From DQG towards DQG+T1+T2, one inequality at a time: the nitrate ion (NO₃⁻) with N–O1 at 2.1 Å, (8e, 8o)

The model geometry is planar D3h, with these bond lengths in Å: each N–O 1.24. From there N–O1 is set to 2.1 Å, the pieces moving rigidly. H is the Coulomb Hamiltonian of 8 electrons in the 8 natural orbitals of a ¹A₁ CASSCF/def2-SVP solution, with 12 inner orbitals (6 a₁, 2 b₁, 4 b₂) kept full. This finite model is defined by its integrals in double precision, and its lower bounds say nothing about the continuum.

Orbitals (C2v labels; main atomic weights):
1 (a₁): σ(N–O2, N–O3); O2/O3 2p 51%, N 2s 42%
2 (b₂): σ(N–O2, N–O3); O2/O3 2p 60%, N 2p 38%
3 (a₂): nonbonding π; O2/O3 2p 99%
4 (a₁): σ(N–O1); N 2p 46%, O1 2p 26%
5 (a₁): σ*(N–O1); O1 2p 66%, N 2p 13%
6 (b₁): π*(N–O2, N–O3); O2/O3 2p 47%, N 2p 46%
7 (a₁): σ*(N–O2, N–O3); O2/O3 2p 38%, N 2s 27%, N 2p 21%
8 (b₂): σ*(N–O2, N–O3); N 2p 47%, O2/O3 2p 34%

The determinant Φ with occupations |22220000⟩ lies at −278.5266 hartree. E is H's lowest singlet eigenvalue, in millihartree (mEh) from there, and −E will be called the correlation energy. Starting from the DQG lower bound, how much does each short violated inequality of type T1 or T2 buy?

Energy bounds are rounded outwards (lower ones down, upper ones up). The gaps and percentages that follow come from the printed numbers.

⟨H⟩ is linear in the one- and two-electron density matrices (the moments), so its minimum under conditions that every state obeys is a lower bound, here certified in interval arithmetic. The minimizing moments are called the optimum. With annihilators a, occupations n = a†a and their total N, ⟨B†B⟩ ≥ 0 for any linear combination B of monomials aa (D), a†a† (Q) or a†a (G). For aaa (T1) or a†aa (T2), the three-electron terms cancel in ⟨B†B + BB†⟩ ≥ 0. The moments are spin-invariant, and obey the sum rules ⟨X(N − 8)⟩ = ⟨XS_z⟩ = 0 for X = 1 or a†a.

Full CI (480 ¹A₁ functions) gives a state Ψ with the leading weights |22220000⟩ 0.893, |22202000⟩ 0.041, |22020200⟩ 0.031, |21120110⟩ 0.0077, |11220011⟩ 0.0047, |20220002⟩ 0.0030 and occupations 1.984, 1.971, 1.920, 1.903, 0.093, 0.082, 0.027, 0.022. Ψ proves E ≤ −154.395 and is numerically exact, so a lower bound's gap to that is its own slack. DQG gives E ≥ −175.6, a gap of 14% of the correlation energy, and DQG+T1+T2 gives E ≥ −155.256 (0.56%, in 2.5 s). Each step below finds a few monomials that expose a violation in the last optimum, imposes the condition on all their combinations (a small block of its matrix), and minimizes again. Progress is given as a share of the way from DQG to DQG+T1+T2. Moments are uncertified, and those of the DQG optimum include the occupations 1.975, 1.966, 1.908, 1.897, 0.100, 0.093, 0.032, 0.029.

Step 1. The optimum violates T2 on orbitals 2 [σ(N–O2, N–O3)], 3 [nonbonding π], 6 [π*(N–O2, N–O3)] and 7, 8 [σ*(N–O2, N–O3)]. Take B₁ = a†₆↑a₈↑a₇↑ and B₂ = a†₃↑a₈↑a₂↑ (braces are anticommutators).
rounded mean of | Ψ | DQG
{B₁†, B₁} = (1−n₆↑)n₇↑n₈↑ + n₆↑(1−n₇↑)(1−n₈↑) = n₆↑ − n₆↑n₇↑ − n₆↑n₈↑ + n₇↑n₈↑ | 0.0377 | 0.0428
{B₂†, B₂} = n₂↑(1−n₃↑)n₈↑ + (1−n₂↑)n₃↑(1−n₈↑) | 0.0067 | 0.0031
{B₁†, B₂} = [n₈↑ + (1−n₈↑)]a†₃↑a†₇↑a₆↑a₂↑ = a†₃↑a†₇↑a₆↑a₂↑ | 0.0118 | 0.0161
In the last column the cross term's size exceeds the Cauchy–Schwarz limit √(0.0428×0.0031) = 0.0115. For B = B₁ − 2B₂, ⟨B†B + BB†⟩ = 0.0428 + 4×0.0031 − 4×0.0161 = −0.0092, against 0.0173 in Ψ. Then E ≥ −175.5, up by 0.1, and 0.5% of the way.

Step 2. The optimum violates T1 on orbitals 1 [σ(N–O2, N–O3)], 3 [nonbonding π], 5 [σ*(N–O1)] and 6 [π*(N–O2, N–O3)]. Take B₁ = a₆↑a₃↓a₁↑ and B₂ = a₆↑a₅↓a₃↑.
rounded mean of | Ψ | after step 1
{B₁†, B₁} = n₁↑n₃↓n₆↑ + (1−n₁↑)(1−n₃↓)(1−n₆↑) = 1 − n₁↑ − n₃↓ − n₆↑ + n₁↑n₃↓ + n₁↑n₆↑ + n₃↓n₆↑ | 0.0068 | 0.0066
{B₂†, B₂} = n₃↑n₅↓n₆↑ + (1−n₃↑)(1−n₅↓)(1−n₆↑) | 0.0003 | −0.0007
{B₁†, B₂} = [n₆↑ + (1−n₆↑)]a†₁↑a†₃↓a₅↓a₃↑ = a†₁↑a†₃↓a₅↓a₃↑ | 0.0000 | 0.0046
The last column's −0.0007 for B₂ is already impossible, and the cross term makes it worse. For B = B₁ − 2B₂, ⟨B†B + BB†⟩ = 0.0066 − 4×0.0007 − 4×0.0046 = −0.0146, against 0.0080 in Ψ. Then E ≥ −175.5, with no visible gain.

Step 3. The optimum violates T2 on orbitals 3 [nonbonding π], 4 [σ(N–O1)] and 5 [σ*(N–O1)]. Take B₁ = a†₅↓a₄↑a₃↑, B₂ = a†₄↓a₅↑a₃↑ and B₃ = a†₃↓a₅↑a₄↑.
rounded mean of | Ψ | after step 2
{B₁†, B₁} = n₃↑n₄↑(1−n₅↓) + (1−n₃↑)(1−n₄↑)n₅↓ = n₅↓ + n₃↑n₄↑ − n₃↑n₅↓ − n₄↑n₅↓ | 0.914 | 0.941
{B₂†, B₂} = n₃↑(1−n₄↓)n₅↑ + (1−n₃↑)n₄↓(1−n₅↑) | 0.080 | 0.054
{B₃†, B₃} = (1−n₃↓)n₄↑n₅↑ + n₃↓(1−n₄↑)(1−n₅↑) | 0.003 | 0.000
{B₁†, B₂} = −[n₃↑ + (1−n₃↑)]a†₄↑a†₄↓a₅↓a₅↑ = −a†₄↑a†₄↓a₅↓a₅↑ | 0.203 | 0.208
{B₁†, B₃} = [n₄↑ + (1−n₄↑)]a†₃↑a†₃↓a₅↓a₅↑ = a†₃↑a†₃↓a₅↓a₅↑ | 0.000 | 0.006
{B₂†, B₃} = −[n₅↑ + (1−n₅↑)]a†₃↑a†₃↓a₄↓a₄↑ = −a†₃↑a†₃↓a₄↓a₄↑ | −0.003 | −0.007
For B = B₁ − 4B₂ − 6B₃, the last column gives ⟨B†B + BB†⟩ = 0.941 + 16×0.054 + 36×0.000 − 8×0.208 − 12×0.006 − 48×0.007 = −0.267, against 0.534 in Ψ. Then E ≥ −175.3, up by 0.2, and 1.5% of the way.

Step 4. The optimum violates T1 on orbitals 1, 2 [σ(N–O2, N–O3)], 4 [σ(N–O1)], 5 [σ*(N–O1)] and 8 [σ*(N–O2, N–O3)]. Take B₁ = a₈↑a₄↑a₂↑ and B₂ = a₅↑a₄↑a₁↑.
rounded mean of | Ψ | after step 3
{B₁†, B₁} = n₂↑n₄↑n₈↑ + (1−n₂↑)(1−n₄↑)(1−n₈↑) = 1 − n₂↑ − n₄↑ − n₈↑ + n₂↑n₄↑ + n₂↑n₈↑ + n₄↑n₈↑ | 0.0025 | 0.0000
{B₂†, B₂} = n₁↑n₄↑n₅↑ + (1−n₁↑)(1−n₄↑)(1−n₅↑) | 0.0005 | −0.0002
{B₁†, B₂} = [n₄↑ + (1−n₄↑)]a†₂↑a†₈↑a₅↑a₁↑ = a†₂↑a†₈↑a₅↑a₁↑ | 0.0009 | 0.0025
The last column's −0.0002 for B₂ is already impossible, and the cross term makes it worse. For B = B₁ − B₂, ⟨B†B + BB†⟩ = 0.0000 − 0.0002 − 2×0.0025 = −0.0052, against 0.0012 in Ψ. Then E ≥ −175.0, up by 0.3, and 2.9% of the way.

Step 5. The optimum violates T2 on orbitals 1, 2 [σ(N–O2, N–O3)], 3 [nonbonding π], 6 [π*(N–O2, N–O3)] and 7 [σ*(N–O2, N–O3)]. Take B₁ = a†₆↓a₂↑a₁↑ and B₂ = a†₃↓a₇↑a₁↑.
rounded mean of | Ψ | after step 4
{B₁†, B₁} = n₁↑n₂↑(1−n₆↓) + (1−n₁↑)(1−n₂↑)n₆↓ = n₆↓ + n₁↑n₂↑ − n₁↑n₆↓ − n₂↑n₆↓ | 0.9416 | 0.9442
{B₂†, B₂} = n₁↑(1−n₃↓)n₇↑ + (1−n₁↑)n₃↓(1−n₇↑) | 0.0052 | 0.0016
{B₁†, B₂} = [n₁↑ + (1−n₁↑)]a†₂↑a†₃↓a₇↑a₆↓ = a†₂↑a†₃↓a₇↑a₆↓ | −0.0490 | −0.0635
In the last column the cross term's size exceeds the Cauchy–Schwarz limit √(0.9442×0.0016) = 0.0389. For B = B₁ + 10B₂, ⟨B†B + BB†⟩ = 0.9442 + 100×0.0016 − 20×0.0635 = −0.1658, against 0.4816 in Ψ. Then E ≥ −174.8, up by 0.2, and 3.9% of the way.

Step 6. The optimum violates T1 on orbitals 2 [σ(N–O2, N–O3)], 3 [nonbonding π] and 6 [π*(N–O2, N–O3)]. Take B₁ = a₆↑a₃↑a₂↓ and B₂ = a₆↓a₃↑a₂↑.
rounded mean of | Ψ | after step 5
{B₁†, B₁} = n₂↓n₃↑n₆↑ + (1−n₂↓)(1−n₃↑)(1−n₆↑) = 1 − n₂↓ − n₃↑ − n₆↑ + n₂↓n₃↑ + n₂↓n₆↑ + n₃↑n₆↑ | 0.0009 | 0.0011
{B₂†, B₂} = n₂↑n₃↑n₆↓ + (1−n₂↑)(1−n₃↑)(1−n₆↓) | 0.0059 | 0.0010
{B₁†, B₂} = [n₃↑ + (1−n₃↑)]a†₂↓a†₆↑a₆↓a₂↑ = a†₂↓a†₆↑a₆↓a₂↑ | 0.0009 | 0.0034
In the last column the cross term's size exceeds the Cauchy–Schwarz limit √(0.0011×0.0010) = 0.0010. For B = B₁ − B₂, ⟨B†B + BB†⟩ = 0.0011 + 0.0010 − 2×0.0034 = −0.0047, against 0.0050 in Ψ. Then E ≥ −174.8, with no visible gain.

Step 7. The optimum violates T1 on orbitals 2 [σ(N–O2, N–O3)], 4 [σ(N–O1)] and 5 [σ*(N–O1)]. Take B₁ = a₅↓a₄↑a₂↑ and B₂ = a₅↑a₄↑a₂↓.
rounded mean of | Ψ | after step 6
{B₁†, B₁} = n₂↑n₄↑n₅↓ + (1−n₂↑)(1−n₄↑)(1−n₅↓) = 1 − n₂↑ − n₄↑ − n₅↓ + n₂↑n₄↑ + n₂↑n₅↓ + n₄↑n₅↓ | 0.0016 | 0.0003
{B₂†, B₂} = n₂↓n₄↑n₅↑ + (1−n₂↓)(1−n₄↑)(1−n₅↑) | 0.0015 | −0.0002
{B₁†, B₂} = [n₄↑ + (1−n₄↑)]a†₂↑a†₅↓a₅↑a₂↓ = a†₂↑a†₅↓a₅↑a₂↓ | 0.0000 | 0.0026
The last column's −0.0002 for B₂ is already impossible, and the cross term makes it worse. For B = B₁ − B₂, ⟨B†B + BB†⟩ = 0.0003 − 0.0002 − 2×0.0026 = −0.0051, against 0.0031 in Ψ. Then E ≥ −174.7, up by 0.1, and 4.4% of the way.

Step 8. The optimum violates T2 on orbitals 1, 2 [σ(N–O2, N–O3)] and 7, 8 [σ*(N–O2, N–O3)]. Take B₁ = a†₇↓a₈↑a₁↑ and B₂ = a†₇↓a₇↑a₂↑.
rounded mean of | Ψ | after step 7
{B₁†, B₁} = n₁↑(1−n₇↓)n₈↑ + (1−n₁↑)n₇↓(1−n₈↑) = n₇↓ − n₁↑n₇↓ + n₁↑n₈↑ − n₇↓n₈↑ | 0.0085 | 0.0116
{B₂†, B₂} = n₂↑n₇↑(1−n₇↓) + (1−n₂↑)(1−n₇↑)n₇↓ | 0.0050 | 0.0001
{B₁†, B₂} = [(1−n₇↓) + n₇↓]a†₁↑a†₈↑a₇↑a₂↑ = a†₁↑a†₈↑a₇↑a₂↑ | −0.0053 | −0.0051
In the last column the cross term's size exceeds the Cauchy–Schwarz limit √(0.0116×0.0001) = 0.0011. For B = B₁ + 2B₂, ⟨B†B + BB†⟩ = 0.0116 + 4×0.0001 − 4×0.0051 = −0.0084, against 0.0073 in Ψ. Then E ≥ −174.5, up by 0.2, and 5.4% of the way.

Some later steps, taken in the same way:
step | type | the block's lowest eigenvalue | E ≥ | of the way | gap over −E
10 | T1 | −0.0034 | −174.1 | 7.4% | 13%
15 | T2 | −0.0023 | −173.1 | 12% | 12%
20 | T2 | −0.0021 | −172.5 | 15% | 12%
30 | T1 | −0.0016 | −172.0 | 18% | 11%
40 | T1 | −0.0014 | −171.6 | 20% | 11%

At step 10, withdrawing the block of step 1, 2, 3, 4, 5, 6, 7 or 8 would cost 0.1, under 0.1, 0.1, 0.3, 0.1, under 0.1, 0.1 or 0.3 mEh. After step 40, the whole matrices still have an eigenvalue of −0.0079 in T1 and −0.014 in T2.